Adsorbed layer on the centred square lattice, with a hard core, V₂′, V₃, V₃′, ε_A and ε_B

The infinite centred square lattice consists of the integer points (x, y), of type A where x + y is even and B where it is odd, with metric R² = x² + y². Each site has an occupation n = 0 or 1, and H = Σ V nᵢnⱼ, counting each pair once, with couplings labelled by symmetry class. No two particles may form a pair of class 1 or 2. A particle also costs ε_A on type A and ε_B on type B. The particles model adatoms on the top (A) and hollow (B) sites of an fcc(100) face, ignoring any lower symmetry of the substrate.

class | R² | example | pairs per site
1 | 1 | (0,0) to (1,0), A–B | 2
2 | 2 | (0,0) to (1,1), A–A | 1
2′ | 2 | (1,0) to (0,1), B–B | 1
3 | 4 | (0,0) to (2,0), A–A | 1
3′ | 4 | (−1,0) to (1,0), B–B | 1

Bound the least energy per site E₀ at each coverage θ from 0 to close packing, for (V₂′, V₃, V₃′, ε_A, ε_B) = (6, 3, 1, 6, 0), (6, 1, 2, 6, 0), (8, 3, 3, 7, 0), (12, 5, 2, 5, 0), (4, 1, 1, 2, 0) and (6, 6, 4, 0, 1).

With spatial averages θ = ⟨n⟩ and P = ⟨nᵢnⱼ⟩, the energy per site is E = V₂′P₂′ + V₃P₃ + V₃′P₃′ + (1/2)ε_A θ_A + (1/2)ε_B θ_B. An inequality that holds in every state of a small cluster can be averaged over all the cluster's symmetry images. That makes it a linear constraint on these moments in any configuration, periodic or not. Below, a, b, c, … are the values on a cluster's sites, in order, and brackets give the classes of their pairs. Coexisting domains of two structures attain the chord between their points (θ, E). Kanamori's method proves a chord to be E₀ by writing E minus the chord as a sum of nonnegative terms. Overall θ = (θ_A + θ_B)/2.

For (6, 3, 1, 6, 0), E = 3θ_A + 6P₂′ + 3P₃ + P₃′. A search of periodic cells suggests these structures, with moments (θ_A, θ_B, P₂′, P₃, P₃′):
I: the empty lattice; (0, 0, 0, 0, 0); θ = 0, E = 0
II: particles only at (1,0), with periods (2,2), (2,−2) (8-site 2×2 cell); (0, 1/4, 0, 0, 0); θ = 1/8, E = 0
III: particles only at (1,0), with periods (2,0), (0,2) (4-site √2×√2 cell); (0, 1/2, 0, 0, 1/2); θ = 1/4, E = 1/2
IV: particles only at (1,0), (1,2), (0,3), with periods (2,2), (2,−2) (8-site 2×2 cell); (0, 3/4, 1/2, 0, 1/2); θ = 3/8, E = 7/2
V: vacancies on type A and particles on type B; (0, 1, 1, 0, 1); θ = 1/2, E = 7

Chord I–II is exact, as E = 3θ_A + 6P₂′ + 3P₃ + P₃′ ≥ 0.
On the square a (0,−1), b (−1,0), c (1,0), d (0,1) [types BBBB; ab, ac, bd, cd in class 2′; ad, bc in 3′], the integer N = a+b+c+d has ⟨N⟩ = 4θ_B and ⟨N²⟩ = 4θ_B + 8P₂′ + 4P₃′, so (N−1)(N−2) ≥ 0 gives L₁ = 1 − 4θ_B + 4P₂′ + 2P₃′ ≥ 0.
Chord II–III is exact, as E − (4θ − 1/2) = (1/2)L₁ + θ_A + 4P₂′ + 3P₃ ≥ 0.
On the square a (0,0), b (1,0), c (0,1), d (1,1) [types ABBA; ab, ac, ad, bd, cd excluded; bc in 2′], N = a+b+c+d has ⟨N⟩ = 2θ_A + 2θ_B and ⟨N²⟩ = 2θ_A + 2θ_B + 2P₂′, so (N−1)(N−2) ≥ 0 gives L₂ = 1 − 2θ_A − 2θ_B + P₂′ ≥ 0.
On the centred square a (0,−1), b (−1,0), c (0,0), d (1,0), e (0,1) [types BBABB; ac, bc, cd, ce excluded; ab, ad, be, de in 2′; ae, bd in 3′], N = a+b+2c+d+e has ⟨N⟩ = 2θ_A + 4θ_B and ⟨N²⟩ = 4θ_A + 4θ_B + 8P₂′ + 4P₃′, so (N−2)(N−3) ≥ 0 gives L₃ = 3 − 3θ_A − 8θ_B + 4P₂′ + 2P₃′ ≥ 0.
Chord III–IV is exact, as E − (24θ − 11/2) = 4L₂ + (1/2)L₃ + (1/2)θ_A + 3P₃ ≥ 0.
On (−1,0), (1,0) [types BB; in class 3′], L₄ = ⟨(1−a)(1−b)⟩ = 1 − 2θ_B + P₃′ ≥ 0.
Chord IV–V is exact, as E − (28θ − 7) = 6L₂ + L₄ + θ_A + 3P₃ ≥ 0.
Also 1/2 − θ = (1/4)L₂ + (1/4)(1 − P₂′), so V is close-packed.

So at chemical potential μ the ground state has θ = 1/8 for 0 < μ < 4, θ = 1/4 for 4 < μ < 24 and θ = 3/8 for 24 < μ < 28. A linear program at fixed θ also bounds E₀, starting from the range that the one-site moments leave each term alone (Fréchet's inequalities). The table gives its bound at the θ of II, III, IV and V as larger clusters are admitted, and the worst gap there, relative to |E| = 7 of V.

θ | 1/8 | 1/4 | 3/8 | 1/2 | gap
each term alone (Fréchet) | 0 | 0 | 3/4 | 3/2 | 79%
plus L on ≤ 4 sites | 0 | 1/2 | 7/2 | 7 | 0
plus L on ≤ 5 sites | 0 | 1/2 | 7/2 | 7 | 0

For (6, 1, 2, 6, 0), E = 3θ_A + 6P₂′ + P₃ + 2P₃′. The candidates are:
I: θ = 0, E = 0
II: θ = 1/8, E = 0
III: θ = 1/4, E = 1
VI: particles only at (0,0), (2,1), (−1,2), (1,2), (1,4), with periods (3,3), (3,−3) (18-site 3×3 cell); (1/9, 4/9, 1/9, 0, 2/9); θ = 5/18, E = 13/9
VII: particles only at (0,0), (2,1), (1,2), (3,2), (0,3), with periods (4,0), (2,4) (16-site cell); (1/8, 1/2, 1/4, 0, 3/16); θ = 5/16, E = 9/4
VIII: particles only at (0,0), (2,1), (−1,2), (1,2), (0,3), (1,4), with periods (3,3), (3,−3) (18-site 3×3 cell); (1/9, 5/9, 1/3, 0, 2/9); θ = 1/3, E = 25/9
IV: θ = 3/8, E = 4
V: θ = 1/2, E = 8

Chord I–II is exact, as E = 3θ_A + 6P₂′ + P₃ + 2P₃′ ≥ 0.
On the sites of L₃, N = a+b+c+d+e has ⟨N⟩ = θ_A + 4θ_B and ⟨N²⟩ = θ_A + 4θ_B + 8P₂′ + 4P₃′, so (N−1)(N−2) ≥ 0 gives L₅ = 1 − θ_A − 4θ_B + 4P₂′ + 2P₃′ ≥ 0.
Chord II–III is exact, as E − (8θ − 1) = L₅ + 2P₂′ + P₃ ≥ 0.
Chord III–VI is exact, as E − (16θ − 3) = 2L₂ + L₅ + P₃ ≥ 0.
On a (0,0), b (1,0), c (2,0), d (0,1), e (1,1), f (2,1), g (1,2) [types ABABABB], add these lines, whose means follow the arrows:
  −3e → −3θ_A
  −2(b + d + f + g) → −8θ_B
  bd + bf + dg + fg → 4P₂′
  −ac → −P₃
  bg + df → 2P₃′
Over 27 allowed states the least sum is −3, so L₆ = 3 − 3θ_A − 8θ_B + 4P₂′ − P₃ + 2P₃′ ≥ 0.
On a (−1,0), b (0,0), c (1,0), d (2,0), e (−1,1), f (0,1), g (1,1), k (2,1), l (−1,2), m (0,2), o (1,2), p (2,2) [types BABAABABBABA], add:
  −(b + d + e + m + p) − 2g → −7θ_A
  −(c + f + o) − 2(a + l) → −7θ_B
  af + ck + fl + ko → 4P₂′
  bd + bm + mp → 3P₃
  ac + al + lo − fk → 2P₃′
  ag + am + bl + gl − (bk + bo + cm + km) → 0, in a further class 4, with R² = 5
  ad + lp − 2ek → 0, in a further class 6, with R² = 9
Over 159 allowed states the least sum is −3, so L₇ = 3 − 7θ_A − 7θ_B + 4P₂′ + 3P₃ + 2P₃′ ≥ 0.
Chord VI–VII is exact, as E − ((116/5)θ − 5) = 2L₂ + (2/5)L₃ + (1/5)L₆ + (2/5)L₇ ≥ 0.
On the centred square a (1,−1), b (0,0), c (1,0), d (2,0), e (1,1) [types AABAA; ab, ac, ad, bc, be, cd, ce, de excluded; ae, bd in 3], N = a+b+c+d+e has ⟨N⟩ = 4θ_A + θ_B and ⟨N²⟩ = 4θ_A + θ_B + 4P₃, so (N−1)(N−2) ≥ 0 gives L₈ = 1 − 4θ_A − θ_B + 2P₃ ≥ 0.
Chord VII–VIII is exact, as E − ((76/3)θ − 17/3) = 2L₂ + (2/3)L₃ + (1/3)L₆ + (2/3)L₈ ≥ 0.
On (−1,0), (0,0), (1,0) [types BAB; ab, bc excluded; ac in 3′], (a+b+c−1)(a+b+c−2) ≥ 0 gives L₉ = 1 − θ_A − 2θ_B + P₃′ ≥ 0.
Chord VIII–IV is exact, as E − ((88/3)θ − 7) = (14/3)L₂ + (1/3)L₃ + (4/3)L₉ + P₃ ≥ 0.
Chord IV–V is exact, as E − (32θ − 8) = 6L₂ + L₄ + L₉ + P₃ ≥ 0.
So θ = 1/8 for 0 < μ < 8, θ = 1/4 for 8 < μ < 16, θ = 5/18 for 16 < μ < 116/5, θ = 5/16 for 116/5 < μ < 76/3, θ = 1/3 for 76/3 < μ < 88/3 and θ = 3/8 for 88/3 < μ < 32.

For (8, 3, 3, 7, 0), E = (7/2)θ_A + 8P₂′ + 3P₃ + 3P₃′. The candidates are:
I: θ = 0, E = 0
II: θ = 1/8, E = 0
IX: particles only where 2x + y ≡ 0 mod 5 (10-site √5×√5 cell); (1/5, 1/5, 0, 0, 0); θ = 1/5, E = 7/10
VI: θ = 5/18, E = 35/18
VII: θ = 5/16, E = 3
VIII: θ = 1/3, E = 67/18
IV: θ = 3/8, E = 11/2
V: θ = 1/2, E = 11

Chord I–II is exact, as E = (7/2)θ_A + 8P₂′ + 3P₃ + 3P₃′ ≥ 0.
Chord II–IX is exact, as E − ((28/3)θ − 7/6) = (7/6)L₅ + (10/3)P₂′ + 3P₃ + (2/3)P₃′ ≥ 0.
On the sites of L₆, add:
  −(a + c + e) → −3θ_A
  g − (b + d + f) → −2θ_B
  bd + bf → 2P₂′
  2ac → 2P₃
  df − bg → 0, in class 3′
  af + cd − (ag + cg) → 0, in class 4
Over 27 allowed states the least sum is −1, so L₁₀ = 1 − 3θ_A − 2θ_B + 2P₂′ + 2P₃ ≥ 0.
Chord IX–VI is exact, as E − (16θ − 5/2) = (3/2)L₅ + L₁₀ + P₃ ≥ 0.
Chord VI–VII is exact, as E − ((152/5)θ − 13/2) = 2L₂ + (7/10)L₃ + (4/5)L₇ + (3/5)P₃ ≥ 0.
Chord VII–VIII is exact, as E − ((104/3)θ − 47/6) = 2L₂ + (3/2)L₃ + (4/3)L₈ + (1/3)P₃ ≥ 0.
Chord VIII–IV is exact, as E − ((128/3)θ − 21/2) = (22/3)L₂ + (1/6)L₃ + (8/3)L₉ + 3P₃ ≥ 0.
Chord IV–V is exact, as E − (44θ − 11) = 8L₂ + (1/2)L₄ + (5/2)L₉ + 3P₃ ≥ 0.
So θ = 1/8 for 0 < μ < 28/3, θ = 1/5 for 28/3 < μ < 16, θ = 5/18 for 16 < μ < 152/5, θ = 5/16 for 152/5 < μ < 104/3, θ = 1/3 for 104/3 < μ < 128/3 and θ = 3/8 for 128/3 < μ < 44.

For (12, 5, 2, 5, 0), E = (5/2)θ_A + 12P₂′ + 5P₃ + 2P₃′. The candidates are:
I: θ = 0, E = 0
II: θ = 1/8, E = 0
IX: θ = 1/5, E = 1/2
III: θ = 1/4, E = 1
VI: θ = 5/18, E = 37/18
VII: θ = 5/16, E = 59/16
VIII: θ = 1/3, E = 85/18
IV: θ = 3/8, E = 7
V: θ = 1/2, E = 14

Chord I–II is exact, as E = (5/2)θ_A + 12P₂′ + 5P₃ + 2P₃′ ≥ 0.
Chord II–IX is exact, as E − ((20/3)θ − 5/6) = (5/6)L₅ + (26/3)P₂′ + 5P₃ + (1/3)P₃′ ≥ 0.
Chord IX–III is exact, as E − (10θ − 3/2) = L₅ + (1/2)L₁₀ + 7P₂′ + 4P₃ ≥ 0.
Chord III–VI is exact, as E − (38θ − 17/2) = 7L₂ + L₅ + (1/2)L₁₀ + 4P₃ ≥ 0.
Chord VI–VII is exact, as E − (47θ − 11) = 8L₂ + (1/2)L₃ + (1/2)L₇ + (7/2)P₃ ≥ 0.
Chord VII–VIII is exact, as E − ((149/3)θ − 71/6) = 8L₂ + L₃ + (5/6)L₈ + (10/3)P₃ ≥ 0.
Chord VIII–IV is exact, as E − ((164/3)θ − 27/2) = (34/3)L₂ + (1/6)L₃ + (5/3)L₉ + 5P₃ ≥ 0.
Chord IV–V is exact, as E − (56θ − 14) = 12L₂ + (1/2)L₄ + (3/2)L₉ + 5P₃ ≥ 0.
So θ = 1/8 for 0 < μ < 20/3, θ = 1/5 for 20/3 < μ < 10, θ = 1/4 for 10 < μ < 38, θ = 5/18 for 38 < μ < 47, θ = 5/16 for 47 < μ < 149/3, θ = 1/3 for 149/3 < μ < 164/3 and θ = 3/8 for 164/3 < μ < 56.

For (4, 1, 1, 2, 0), E = θ_A + 4P₂′ + P₃ + P₃′. The candidates are:
I: θ = 0, E = 0
II: θ = 1/8, E = 0
IX: θ = 1/5, E = 1/5
III: θ = 1/4, E = 1/2
VI: θ = 5/18, E = 7/9
VII: θ = 5/16, E = 21/16
VIII: θ = 1/3, E = 5/3
V: θ = 1/2, E = 5

Chord I–II is exact, as E = θ_A + 4P₂′ + P₃ + P₃′ ≥ 0.
Chord II–IX is exact, as E − ((8/3)θ − 1/3) = (1/3)L₅ + (8/3)P₂′ + P₃ + (1/3)P₃′ ≥ 0.
Chord IX–III is exact, as E − (6θ − 1) = (1/2)L₅ + (1/2)L₁₀ + P₂′ ≥ 0.
Chord III–VI is exact, as E − (10θ − 2) = L₂ + (1/2)L₅ + (1/2)L₁₀ ≥ 0.
Chord VI–VII is exact, as E − ((77/5)θ − 7/2) = 2L₂ + (1/5)L₃ + (3/10)L₇ + (1/10)P₃ ≥ 0.
Chord VII–VIII is exact, as E − (17θ − 4) = 2L₂ + (1/2)L₃ + (1/2)L₈ ≥ 0.
Chord VIII–V is exact, as E − (20θ − 5) = 4L₂ + L₉ + P₃ ≥ 0.
So θ = 1/8 for 0 < μ < 8/3, θ = 1/5 for 8/3 < μ < 6, θ = 1/4 for 6 < μ < 10, θ = 5/18 for 10 < μ < 77/5, θ = 5/16 for 77/5 < μ < 17 and θ = 1/3 for 17 < μ < 20.

For (6, 6, 4, 0, 1), E = (1/2)θ_B + 6P₂′ + 6P₃ + 4P₃′. The candidates are:
I: θ = 0, E = 0
X: particles only at (0,0), with periods (2,2), (2,−2) (8-site 2×2 cell); (1/4, 0, 0, 0, 0); θ = 1/8, E = 0
IX: θ = 1/5, E = 1/10
XI: particles only where 3x − y ≡ 0, 5, 7 mod 12 (12-site cell); (1/6, 1/3, 1/12, 0, 1/12); θ = 1/4, E = 1
VII: θ = 5/16, E = 5/2
VIII: θ = 1/3, E = 19/6
V: θ = 1/2, E = 21/2

Chord I–X is exact, as E = (1/2)θ_B + 6P₂′ + 6P₃ + 4P₃′ ≥ 0.
Chord X–IX is exact, as E − ((4/3)θ − 1/6) = (1/6)L₈ + 6P₂′ + (17/3)P₃ + 4P₃′ ≥ 0.
On a (0,−1), b (1,−1), c (0,0), d (1,0), e (2,0), f (0,1), g (1,1) [types BAABABA], add:
  e − (b + c + g) → −2θ_A
  −(a + d + f) → −3θ_B
  ad + df → 2P₂′
  bg − ce → 0, in class 3
  2af → 2P₃′
  ag + bf − (ae + ef) → 0, in class 4
Over 19 allowed states the least sum is −1, so L₁₁ = 1 − 2θ_A − 3θ_B + 2P₂′ + 2P₃′ ≥ 0.
Chord IX–XI is exact, as E − (18θ − 7/2) = L₅ + (3/2)L₈ + L₁₁ + 3P₃ ≥ 0.
On the sites of L₇, add:
  e − (b + m) − 3(d + g + p) → −10θ_A
  −(a + f + l) − 2(c + k + o) → −9θ_B
  2(ck + ko) → 4P₂′
  2(bd + dp + mp) − 2eg → 4P₃
  ac + al + co + lo → 4P₃′
  cp + df + do + fp − (bo + ce + cm + eo) → 0, in class 4
  ad + lp − 2ek → 0, in class 6
Over 159 allowed states the least sum is −4, so L₁₂ = 4 − 10θ_A − 9θ_B + 4P₂′ + 4P₃ + 4P₃′ ≥ 0.
Chord XI–VII is exact, as E − (24θ − 5) = L₇ + (1/2)L₁₂ + P₃ ≥ 0.
On a (0,−1), b (1,−1), c (−1,0), d (0,0), e (1,0), f (2,0), g (0,1), k (1,1) [types BABABABA], add:
  f − (b + k) − 2d → −3θ_A
  −(a + e + g) − 2c → −5θ_B
  ac + cg → 2P₂′
  −df → −P₃
  ag + ce → 2P₃′
  bc + ck − (af + fg) → 0, in class 4
Over 36 allowed states the least sum is −2, so L₁₃ = 2 − 3θ_A − 5θ_B + 2P₂′ − P₃ + 2P₃′ ≥ 0.
Chord VII–VIII is exact, as E − (32θ − 15/2) = 2L₂ + (3/2)L₈ + 2L₁₃ + 5P₃ ≥ 0.
Chord VIII–V is exact, as E − (44θ − 23/2) = 6L₂ + (3/2)L₈ + 4L₉ + 3P₃ ≥ 0.
So θ = 1/8 for 0 < μ < 4/3, θ = 1/5 for 4/3 < μ < 18, θ = 1/4 for 18 < μ < 24, θ = 5/16 for 24 < μ < 32 and θ = 1/3 for 32 < μ < 44.

The searches whose results were kept took 0.6 s, with candidate clusters and inequalities already listed.